Ground state of a quantum graph with four independent loops and four Dirichlet ends

The wires are AB, AC, BC, BD, CD, CE, EF, EG, EH, FG, FH, AO, DO, GO, HO of length 1. On each, the Hamiltonian is −d²/dx². At an end marked O, ψ = 0. At the vertices A to H, ψ is continuous and its outgoing slopes add up to zero. Bound the lowest level λ₁.

Bounds are rounded outwards (lower ones down, upper ones up), and the tabulated energies are rounded up. Gaps come from the printed bounds.

The total length is 15, and every point has two routes to O that share no wire, so rearrangement onto an interval gives λ₁ ≥ π²/225 ≥ 0.0438.

The torsion function w solves −w″ = 1. Its vertex values, named after the vertices, obey Σ(own − neighbour's)/ℓ = Σℓ/2, summed over a vertex's wires, of lengths ℓ:

6A − 2B − 2C = 3
−2A + 6B − 2C − 2D = 3
−A − B + 4C − D − E = 2
−2B − 2C + 6D = 3
−C + 4E − F − G − H = 2
−2E + 6F − 2G − 2H = 3
−2E − 2F + 6G = 3
−2E − 2F + 6H = 3

So (A, B, C, D, E, F, G, H) = (52, 65, 67, 52, 67, 65, 52, 52)/16.

wire | ℓ | w, with x from the first end | maximum | ∫w | ∫w²
AB | 1 | 13/4 + 21x/16 − x²/2 | 65/16 at B | 3.740 | 14.041
AC | 1 | 13/4 + 23x/16 − x²/2 | 67/16 at C | 3.802 | 14.530
BC | 1 | 65/16 + 5x/8 − x²/2 | 4.258 at x = 5/8 | 101/24 | 17.713
BD | 1 | 65/16 − 5x/16 − x²/2 | 65/16 at B | 3.740 | 14.041
CD | 1 | 67/16 − 7x/16 − x²/2 | 67/16 at C | 3.802 | 14.530
CE | 1 | 67/16 + x/2 − x²/2 | 69/16 at x = 1/2 | 205/48 | 18.241
EF | 1 | 67/16 + 3x/8 − x²/2 | 4.258 at x = 3/8 | 101/24 | 17.713
EG | 1 | 67/16 − 7x/16 − x²/2 | 67/16 at E | 3.802 | 14.530
EH | 1 | 67/16 − 7x/16 − x²/2 | 67/16 at E | 3.802 | 14.530
FG | 1 | 65/16 − 5x/16 − x²/2 | 65/16 at F | 3.740 | 14.041
FH | 1 | 65/16 − 5x/16 − x²/2 | 65/16 at F | 3.740 | 14.041
AO | 1 | 13/4 − 11x/4 − x²/2 | 13/4 at A | 41/24 | 3.800
DO | 1 | 13/4 − 11x/4 − x²/2 | 13/4 at D | 41/24 | 3.800
GO | 1 | 13/4 − 11x/4 − x²/2 | 13/4 at G | 41/24 | 3.800
HO | 1 | 13/4 − 11x/4 − x²/2 | 13/4 at H | 41/24 | 3.800

For a positive function, the least value of −w″/w is a lower bound (Barta), so λ₁ ≥ 1/max w ≥ 0.2318. As a trial state, w gives λ₁ ≤ ∫w/∫w² ≈ 49.69/183.2, at most 0.2713.

A bound on λ₂ comes from the trace of the Green function. Between vertices it is the inverse R of the conductance matrix, and 528R has the lower triangle

A: 304
B: 204 387
C: 180 225 315
D: 128 204 180 304
E: 84 105 147 84 315
F: 60 75 105 60 225 387
G: 48 60 84 48 180 204 304
H: 48 60 84 48 180 204 128 304

Setting ψ = 0 at all vertices lowers no level, and reduces Σ1/λₙ by T = Σℓ(Rᵤᵤ + Rᵤᵥ + Rᵥᵥ)/3 = (895 + 799 + 927 + 895 + 799 + 777 + 927 + 799 + 799 + 895 + 895 + 304 + 304 + 304 + 304)/1584 = 3541/528. It leaves the lowest levels π² and π². So 1/λ₁ ≤ T + 1/π², or λ₁ ≥ 0.1468, and 1/λ₂ ≤ T + 2/π² − 1/0.2713, or λ₂ ≥ 0.31.

With more digits, the energy of w is 49.688/183.15 ≈ 0.2713, and its variance is 15/183.15 − 0.2713² ≈ 0.00830. Temple's bound is 0.2713 − 0.00830/(0.31 − 0.2713), so λ₁ ≥ 0.0568, no better than Barta's 0.2318. Each further step solves −v″ = w and replaces w by v. The table gives its energy and variance, and Temple's bound both with λ₂ ≥ 0.31 and with λ₂ ≥ 0.582, which an exact count of levels proves.

step | upper | variance | lower, with 0.31 | with 0.582 | smaller gap/upper | time so far
1 | 0.2713 | 0.00830 | 0.0568 | 0.2445 | 9.9% | <1 ms
2 | 0.2702905 | 1.398×10⁻⁵ | 0.269938 | 0.270245 | 0.017% | 2 ms
3 | 0.270286848 | 6.5×10⁻⁸ | 0.27028521 | 0.27028663 | 8.1×10⁻⁵% | 4 ms